Quantum Max Cut on a 3-regular triangle-free graph with 14 vertices and 21 edges

On 14 qubits, hᵢⱼ = (1 − SWAPᵢⱼ)/2 projects on a singlet. Bound the top eigenvalue λ of Σ hᵢⱼ over the 21 edges 1–2, 1–4, 1–7, 2–3, 2–10, 3–4, 3–12, 4–5, 5–6, 5–14, 6–7, 6–9, 7–8, 8–9, 8–13, 9–10, 10–11, 11–12, 11–14, 12–13, 13–14.

Bounds are rounded outwards (lower ones down, upper ones up). Percentages come from the printed bounds, and the share of λ that the matching achieves is rounded down.

Any state's score bounds λ from below. A maximum cut, {1,4,6,8,10,12,14} | {2,3,5,7,9,11,13}, misses 1–4, 2–3, and scores 19/2 as a product state. Singlets on the matching 1–4, 2–3, 5–6, 7–8, 9–10, 11–12, 13–14 leave 1/4 on the other edges, and score 7 + 14/4 = 10.5.

From above, a star of d edges has Σh ≤ (d+1)/2, so the positive parts of 2⟨h⟩ − 1 form a fractional matching. Its dual, yᵢ + yⱼ ≥ 1 with y = 1/2 on every vertex, gives λ ≤ (21 + 7)/2 = 14.

Squares of Hermitian operators are nonnegative, and expand by h² = h and {hᵢⱼ, hᵢₖ} = (hᵢⱼ + hᵢₖ − hⱼₖ)/2. Images are under (1 3)(2 4)(5 10)(6 11)(7 12)(8 13)(9 14).
  (2 − (h₁,₂ + h₁,₄ + h₁,₇))² = 4 − 2(h₁,₂ + h₁,₄ + h₁,₇) − 0.5(h₂,₄ + h₂,₇ + h₄,₇), weight 1, 2 images
  (2 − (h₁,₂ + h₂,₃ + h₂,₁₀))² = 4 − 2(h₁,₂ + h₂,₃ + h₂,₁₀) − 0.5(h₁,₃ + h₁,₁₀ + h₃,₁₀), weight 1, 2 images
  (2 − (h₅,₆ + h₆,₇ + h₆,₉))² = 4 − 2(h₅,₆ + h₆,₇ + h₆,₉) − 0.5(h₅,₇ + h₅,₉ + h₇,₉), weight 1, 2 images
  (2 − (h₁,₇ + h₆,₇ + h₇,₈))² = 4 − 2(h₁,₇ + h₆,₇ + h₇,₈) − 0.5(h₁,₆ + h₁,₈ + h₆,₈), weight 1, 2 images
  (2 − (h₇,₈ + h₈,₉ + h₈,₁₃))² = 4 − 2(h₇,₈ + h₈,₉ + h₈,₁₃) − 0.5(h₇,₉ + h₇,₁₃ + h₉,₁₃), weight 1, 2 images
  (2 − (h₂,₁₀ + h₉,₁₀ + h₁₀,₁₁))² = 4 − 2(h₂,₁₀ + h₉,₁₀ + h₁₀,₁₁) − 0.5(h₂,₉ + h₂,₁₁ + h₉,₁₁), weight 1, 2 images
  (2 − (h₅,₁₄ + h₁₁,₁₄ + h₁₃,₁₄))² = 4 − 2(h₅,₁₄ + h₁₁,₁₄ + h₁₃,₁₄) − 0.5(h₅,₁₁ + h₅,₁₃ + h₁₁,₁₃), weight 1, 2 images
The weighted sum is ≥ 0, with constant 2×4 + 2×4 + 2×4 + 2×4 + 2×4 + 2×4 + 2×4 = 56. Dropping non-edges, each coefficient of −h should reach 4:
  1–2, 3–4: 2×2 = 4
  1–4, 2–3: 2×2 = 4
  1–7, 3–12: 2×2 = 4
  2–10, 4–5: 2×2 = 4
  5–6, 10–11: 2×2 = 4
  5–14, 9–10: 2×2 = 4
  6–7, 11–12: 2×2 = 4
  6–9, 11–14: 2×2 = 4
  7–8, 12–13: 2×2 = 4
  8–9, 13–14: 2×2 = 4
  8–13: 2×2 = 4
So λ ≤ 56/4 = 14.

Diagonalization certifies 12.8655 ≤ λ ≤ 12.8656. Measured from the lower end, the stars are 8.8% off and these squares 8.8%. At level k of a hierarchy, a semidefinite program finds the best sum of squares of degree-k polynomials in Paulis or swaps:
  Pauli level 1 (49 moments): λ ≤ 19.3387, 50% off
  swap level 1 (1582 moments, 1 s): λ ≤ 13.2961, 3.3% off
  Pauli level 2 (1582 moments, 3 s): λ ≤ 13.0089, 1.1% off

Uncertified ⟨h⟩ at swap level 1 (in brackets, the top eigenstate), for one edge of each symmetry class: 0.70 (0.77) on 1–2, 0.60 (0.57) on 1–4, 0.58 (0.48) on 1–7, 0.58 (0.47) on 2–10, 0.63 (0.61) on 5–6, 0.66 (0.67) on 5–14, 0.64 (0.65) on 6–7, 0.64 (0.61) on 6–9, 0.67 (0.68) on 7–8, 0.63 (0.62) on 8–9, 0.62 (0.57) on 8–13.

By the printed squares alone, the matching achieves 10.5/14 ≥ 75.0% of λ.